Freezing one spin at a time: a lower bound for a ring of 9 sites in the Hubbard model

The nine sites have one orbital each, and the nine bonds are 1–2–…–9 and 1–9. The Hamiltonian is H = −t Σ hᵢⱼ + U Σ nᵢ↑nᵢ↓, where hᵢⱼ = Σσ (c†ᵢσ cⱼσ + h.c.) hops along a bond. Here t = 1 and U = 8, so energies are in units of t.

We bound E₀, the lowest energy of this finite lattice model with six electrons, from below using only 9×9 matrices.

Bounds are rounded outwards (lower ones down, upper ones up), unless marked “about”. Gaps and percentages come from the printed numbers.

The one-electron levels are −2, −1.532 (twice), −0.347 (twice), 1 (twice) and 1.879 (twice), so six free electrons close a shell below a gap of 1.185. Minimizing the one-body part and the interaction separately gives about −10.13. From above, the best determinant found, with Sᶻ = 2, gives −4.972 and a Lanczos vector of spin 0 over 7056 determinants gives E₀ ≤ −6.600, a correlation energy of 1.628.

Every multiplet has a state with three electrons of each spin. Write H = H↑ + H↓, where H↑ has the up spins' one-body terms and half of the interaction. The down electrons don't move in H↑ (a Falicov–Kimball model), so its minimum is found by freezing them on three sites, raising those by 4, and filling the lowest three levels. H↓ has the same minimum. There are 84 patterns, in 7 symmetry classes, and all were bounded in interval arithmetic in <0.01 s. A bond is cut if just one of its ends holds a frozen electron.

frozen on | equivalent patterns | bonds cut | moving electrons there | energy ≥
{1, 2, 3} | 9 | 2 | 0.05 | −3.7203
{1, 2, 5} | 18 | 4 | 0.09 | −3.6549
{1, 4, 7} | 3 | 6 | 0.11 | −3.5994
{1, 2, 6} | 9 | 4 | 0.12 | −3.3994
{1, 2, 4} | 18 | 4 | 0.14 | −3.3920
{1, 3, 6} | 18 | 6 | 0.17 | −3.2699
{1, 3, 5} | 9 | 6 | 0.19 | −3.1607

With {1, 2, 3} frozen, the filled levels are −1.824, −1.317 and −0.579, and the next is 0.304. No pattern cuts fewer than its two bonds. Before rounding, the filled levels add up to the table's first energy, so E₀ ≥ 2×(−3.7203) = −7.4406. That closes 76% of the distance from −10.13 to the upper bound and leaves 52% of the correlation energy. A term Σ wᵢ(nᵢ↑ − nᵢ↓) can be moved from one half to the other, but all sites are equivalent and the bound is concave in w, so that gains nothing. For other U and electron numbers N the same steps give:

U | N | a lowest pattern at w = 0 | bonds cut | E₀ ≥ | E₀ ≤ (determinant)
−4 | 6 | {1, 4, 7} | 6 | −16.799 | −15.082
0.5 | 6 | {1, 4, 7} | 6 | −9.668 | −9.628
2 | 6 | {1, 4, 7} | 6 | −8.676 | −8.128
4 | 6 | {1, 4, 7} | 6 | −7.918 | −6.301
16 | 6 | {1, 2, 3} | 2 | −7.223 | −4.758
8 | 2 | {1} | 2 | −3.804 | −3.562
8 | 4 | {1, 2} | 2 | −6.642 | −5.453
8 | 8 | {1, 3, 4, 6} | 6 | −5.292 | −3.110
8 | 10 | {1, 3, 4, 5, 7} | 6 | 2.702 | 4.891
8 | 12 | {1, 2, 3, 4, 5, 6} | 2 | 16.576 | 18.936